A ground-state bootstrap for a spin-½ chain with XYY, XZ and ZX terms

Each site n ∈ ℤ has a spin ½, with Pauli matrices Xₙ, Yₙ, Zₙ, and

H = Σₙ [XₙYₙ₊₁Yₙ₊₂ − XₙZₙ₊₁ − 0.5 ZₙXₙ₊₁].

Without a trial state, bound ⟨XₙZₙ₊₁⟩ and the energy per site, e, in every translation-invariant ground state.

Bounds are rounded outwards (lower ones down, upper ones up). Widths and percentages come from the printed bounds.

A ground state is stationary and no local operator A can lower its energy, so ⟨[H, A]⟩ = 0 and ⟨A†[H, A]⟩ ≥ 0. Here

[H, Xₙ] = 2i(−Xₙ₋₁Yₙ − 0.5YₙXₙ₊₁ − Xₙ₋₂Yₙ₋₁Zₙ − Xₙ₋₁ZₙYₙ₊₁),
[H, Yₙ] = 2i(Xₙ₋₁Xₙ − 0.5Zₙ₋₁Zₙ + 0.5XₙXₙ₊₁ − ZₙZₙ₊₁ + ZₙYₙ₊₁Yₙ₊₂),
[H, Zₙ] = 2i(0.5Zₙ₋₁Yₙ + YₙZₙ₊₁ + Xₙ₋₂Yₙ₋₁Xₙ + Xₙ₋₁XₙYₙ₊₁ − YₙYₙ₊₁Yₙ₊₂).

A semidefinite program over locally translation-invariant density matrices on four spins gives only ⟨XₙZₙ₊₁⟩ ≥ −0.708. Each line adds one equation, or the real part of one inequality, rescaled and with its strings translated to the origin. It was picked for its gain and brevity, from up to 12 violated ones tried at that step. Its value at the previous optimum and the program's new bound follow. Any last steps that gained almost nothing are left out.
- A = 2Y₂ − iX₁X₂: ⟨10X₁Z₂ − 2Y₁Y₂ + 5Z₁X₂ − 2X₁X₃ − 6X₁Y₂Y₃⟩ ≥ 4 (was −7.07), and now ⟨XₙZₙ₊₁⟩ ≥ −0.368.
- A = X₁Y₂: ⟨2X₁ − 2X₁Z₂ + X₁X₂X₃ − 2X₁Y₂Y₃ − 2X₁Z₂Z₃ − 2X₁Y₂Z₃Y₄ + 2X₁Z₂Y₃Y₄⟩ = 0 (was 3.57), and now ⟨XₙZₙ₊₁⟩ ≥ −0.255.
- A = Y₁Z₂X₃: ⟨2Z₁X₃ − 2Z₁X₂Z₃ − 2X₁X₃X₄ − 2X₁X₂Z₃X₄ + Y₁Z₂Y₃X₄ + Z₁Z₂Z₃X₄⟩ = 0 (was −0.80), and now ⟨XₙZₙ₊₁⟩ ≥ −0.246.
- A = Y₁ − 2Y₂ + iX₁X₂: ⟨10X₁Z₂ + 2Z₁X₂ − 7X₁Y₂Y₃ + 2Y₁Z₂Y₃⟩ ≥ 3 (was 2.44), and now ⟨XₙZₙ₊₁⟩ ≥ −0.238.

Starting afresh from ⟨XₙZₙ₊₁⟩ ≤ 0.708:
- A = 3Z₁X₂ − iZ₁Y₂: ⟨6X₁ + 2X₁Z₂ + 21Z₁X₂ − 26X₁Y₂Y₃ + 6Z₁X₂Z₃ − 12X₁Y₂Y₃Z₄⟩ ≥ 0 (was −7.07), and still ⟨XₙZₙ₊₁⟩ ≤ 0.708.
- A = Z₁Y₂: ⟨Z₁ − 2X₁X₂ + 2Y₁Y₃ − Z₁X₂X₃ − Z₁Y₂Y₃ + 2Z₁Z₂Z₃ − 2X₁Y₂X₃Y₄ − 2Z₁Z₂Y₃Y₄⟩ = 0 (was 0.66), and now ⟨XₙZₙ₊₁⟩ ≤ 0.706.
- A = X₁Y₂: ⟨2X₁ − 2X₁Z₂ + X₁X₂X₃ − 2X₁Y₂Y₃ − 2X₁Z₂Z₃ − 2X₁Y₂Z₃Y₄ + 2X₁Z₂Y₃Y₄⟩ = 0 (was −0.78), and now ⟨XₙZₙ₊₁⟩ ≤ 0.694.

Starting afresh from e ≤ 1.343:
- A = 2X₂ + 2iX₁Y₂ + iY₁Z₂: ⟨8X₁ − 38X₁Z₂ + 8Y₁Y₂ − 17Z₁X₂ + 16X₁X₃ + 8Z₁Z₃ − 8X₁X₂Z₃ + 44X₁Y₂Y₃ − 16X₁Z₂X₃ − 8Z₁Y₃Y₄⟩ ≤ −16 (was 81.11), and now e ≤ 0.262.
- A = X₁Y₂ − 2Y₁Z₂: ⟨30X₁Z₂ + 8Y₁Y₂ + 5Z₁X₂ + 8X₁X₃ + 8Z₁Z₃ − 8X₁X₂Z₃ − 22X₁Y₂Y₃ − 8Z₁Y₃Y₄⟩ ≥ 0 (was −24.34), and now e ≤ 0.072.
- A = Y₁ + iZ₁Z₂: ⟨4X₁Z₂ − Y₁Y₂ + 2Z₁X₂ − Z₁Z₃ − 3X₁Y₂Y₃⟩ ≥ 2 (was −1.47), and now e ≤ −0.205.

The state may be averaged over complex conjugation and over the Pauli strings that commute with H, which settles many equations. With the remaining ones that fit the window (for single strings A within it), and the inequalities of all A on k adjacent spins, the bounds are as follows. Widths are those of e, relative to the estimate |e| ≈ 1.30954 from the trial state below.

spins | k | equations | ⟨XₙZₙ₊₁⟩ | e | width / |e| | time
3 | 1 | 2 | −0.590 to 0.708 | −1.629 to 0.001 | 124% | 0.06 s
4 | 2 | 8 | −0.109 to 0.688 | −1.338 to −0.488 | 65% | 0.1 s
5 | 3 | 32 | 0.243 to 0.610 | −1.324 to −0.797 | 40% | 1 s
6 | 3 | 129 | 0.333 to 0.593 | −1.313 to −0.840 | 36% | 25 s

A matrix-product state of bond dimension 32 has ⟨XₙZₙ₊₁⟩ = 0.5861 and proves e ≤ −1.30954. On five spins:

conditions | ⟨XₙZₙ₊₁⟩
equations only | −0.631 to 0.631
equations, k = 1 | −0.373 to 0.631
equations, k = 2 | −0.058 to 0.631
equations, k = 3 | 0.243 to 0.610
e ≤ −1.30954 only | 0.552 to 0.614
equations, k = 3, e ≤ −1.30954 | 0.565 to 0.603

The interval from commutators, of width 0.367, is 5.9 times wider than the one from the trial energy, of width 0.062. On five spins positivity alone gives e ≥ −1.324, and commutators add nothing to these digits. Without a trial state, the best bounds are 0.333 ≤ ⟨XₙZₙ₊₁⟩ ≤ 0.593 and −1.313 ≤ e ≤ −0.840. They come from the first table's row for six spins. The programs' certificates are not printed.